²⁵F in the d5/2–s1/2–d3/2 shell model with a Gaussian force, spin 3/2

²⁵F is modelled as one proton and eight neutrons outside an inert ¹⁶O core, in the finite basis of the orbits 0d5/2, 1s1/2 and 0d3/2 at ε = 0, 0.9 and 5.1 MeV. They interact only through the force v exp(−r₁₂²/(0.6 b)²), for oscillator orbitals of length b, with v = −72, −48, 0 and 0 MeV in triplet-even, singlet-even, triplet-odd and singlet-odd states. Bound E, the lowest of the 153 levels with spin I = 3/2.

After allowing for any numerical error, bounds are rounded outwards (lower ones down, upper ones up). Gaps come from the printed numbers.

Diagonal elements of the interaction V, in MeV:
d5/2–d5/2, J = 0…5: −1.64, −1.37, −0.44, −0.88, −0.22, −1.63
d5/2–s1/2, J = 2, 3: −0.57, −1.43 (T = 0) and −0.57, 0 (T = 1)
d5/2–d3/2, J = 1…4: −3.01, −1.36, −0.75, −1.63 (T = 0) and 0, −0.22, 0, −0.87 (T = 1)
s1/2–s1/2, J = 0, 1: −1.35, −2.02
s1/2–d3/2, J = 1, 2: −1.43, −0.86 (T = 0) and 0, −0.38 (T = 1)
d3/2–d3/2, J = 0…3: −1.09, −1.09, −0.25, −1.37
Between J = 0 pairs in d5/2, s1/2, d3/2, V ≈ [−1.64, −0.53, −1.34; −0.53, −1.35, −0.43; −1.34, −0.43, −1.09].

Average over all determinants of protons (d5/2)¹, neutrons (d5/2)⁶ (s1/2)². Pair counts times means of the unrounded V, isospin 0 then 1, are 3.5·(−1.3435) + 17.5·(−0.3852) for d5/2–d5/2, 1·(−1.0731) + 13·(−0.2385) for d5/2–s1/2 and 1·(−1.3465) for s1/2–s1/2. With Σε = 1.8, this centroid, taken without regard to spin, is −15.16.

H is the sum over 36 pairs of V + (ε₁ + ε₂)/8, whose lowest eigenvalues, with their (J, T), are at least −4.082 (1, 0), −2.647 (0, 1), −2.155 (3, 0) and −1.779 (2, 0). So E ≥ 36·(−4.082) ≥ −146.96. By Sasaki's bound one pair state holds at most (9 − 1)/2 = 4 pairs, so filling the multiplets gives E ≥ 12·(−4.082) + 12·(−2.647) + 12·(−2.155) ≥ −106.61.

Minimizing ⟨H⟩ over two-body density matrices that obey necessary conditions gives a lower bound. Coupled to good angular momentum, the matrix has 63 entries, with ⟨I²⟩ = 15/4 (which fixes the spin only on average) and ⟨T²⟩ ≥ 63/4. D, Q and G require ⟨O†O⟩ ≥ 0 for O = aa, a†a† and a†a, and T1 and T2 require ⟨O†O + OO†⟩ ≥ 0 for a†a†a† and a†a†a, in blocks labelled by the rank and isospin of O. Where a row's optimum clearly violates a block not yet imposed, one is named. The last row gives up isospin averaging, to fix exactly Z = 1 valence proton.
conditions | blocks, largest size | E ≥ | gap | violated eigenvalue | time
D | 10, 5 | −64.39 | 1152% | G(1, 0): −5.5 | 30 ms
DQ | 20, 5 | −63.77 | 1138% | G(1, 0): −3.5 | 40 ms
DG | 22, 8 | −22.13 | 217% | Q(3, 0): −0.076 | 60 ms
DQG | 32, 8 | −21.54 | 204% | T2(3/2, 1/2): −0.18 | 70 ms
+T1 | 45, 22 | −19.58 | 161% | T2(3/2, 1/2): −0.097 | 0.2 s
+T2 | 60, 66 | −18.13 | 129% | – | 1 s
+sharp Z | 64, 130 | −15.75 | 76% | – | 30 s
From above, diagonalization (732 states, 0.1 s) gives −12.32. So −15.75 ≤ E ≤ −12.32 MeV, with the lower bound from the +sharp Z row, whose own certificate isn't printed. Gaps to that upper bound are shares of 4.52 MeV, the depth of V's lowest eigenvalue.

In the trial state, the DQG certificate's squares make up its gap of 9.22 MeV (G 59%, D 31%, Q 10%). Of its 12 G blocks, these matter most. Listed, from unrounded values, are the lowest eigenvalue at the DQ optimum, the MeV lost if the block is dropped, its squares' value in the trial state, and the main transitions in its leading square.
block | eigenvalue | loss | value | transitions
(1, 0) | −3.54 | 5.8 | 1.64 | 58% d3/2→d5/2, 15% d3/2→d3/2, 12% s1/2→s1/2
(3, 0) | −1.72 | 5.2 | 1.90 | 65% d3/2→d5/2, 19% d3/2→d3/2, 7% d5/2→d5/2
(2, 0) | −1.80 | 1.8 | 1.05 | 48% d3/2→s1/2, 40% s1/2→d5/2, 9% d5/2→s1/2
(2, 1) | −0.31 | 0.074 | 0.81 | 38% d3/2→s1/2, 37% d3/2→d5/2, 9% s1/2→d5/2
(4, 0) | −0.75 | 0.0079 | 0.05 | 80% d5/2→d5/2, 20% d3/2→d5/2

The orbits' occupations (uncertified), and the number of pairs in the fullest J = 0 isotriplet:
optimum | d5/2 | s1/2 | d3/2 | pairs
DQ | 4.68 | 2.14 | 2.18 | 19.33
DQG | 6.00 | 2.00 | 1.00 | 1.21
+T1 | 6.09 | 1.86 | 1.05 | 1.48
+T2 | 6.55 | 2.03 | 0.42 | 1.47
diagonalization | 6.79 | 1.12 | 1.09 | 1.10

With ⟨H⟩ ≤ −12.32 added, the last rung proves that the lowest state has, on average, 4.90 to 7.01 nucleons in d5/2, 0.61 to 3.01 in s1/2 and 0.00 to 1.76 in d3/2.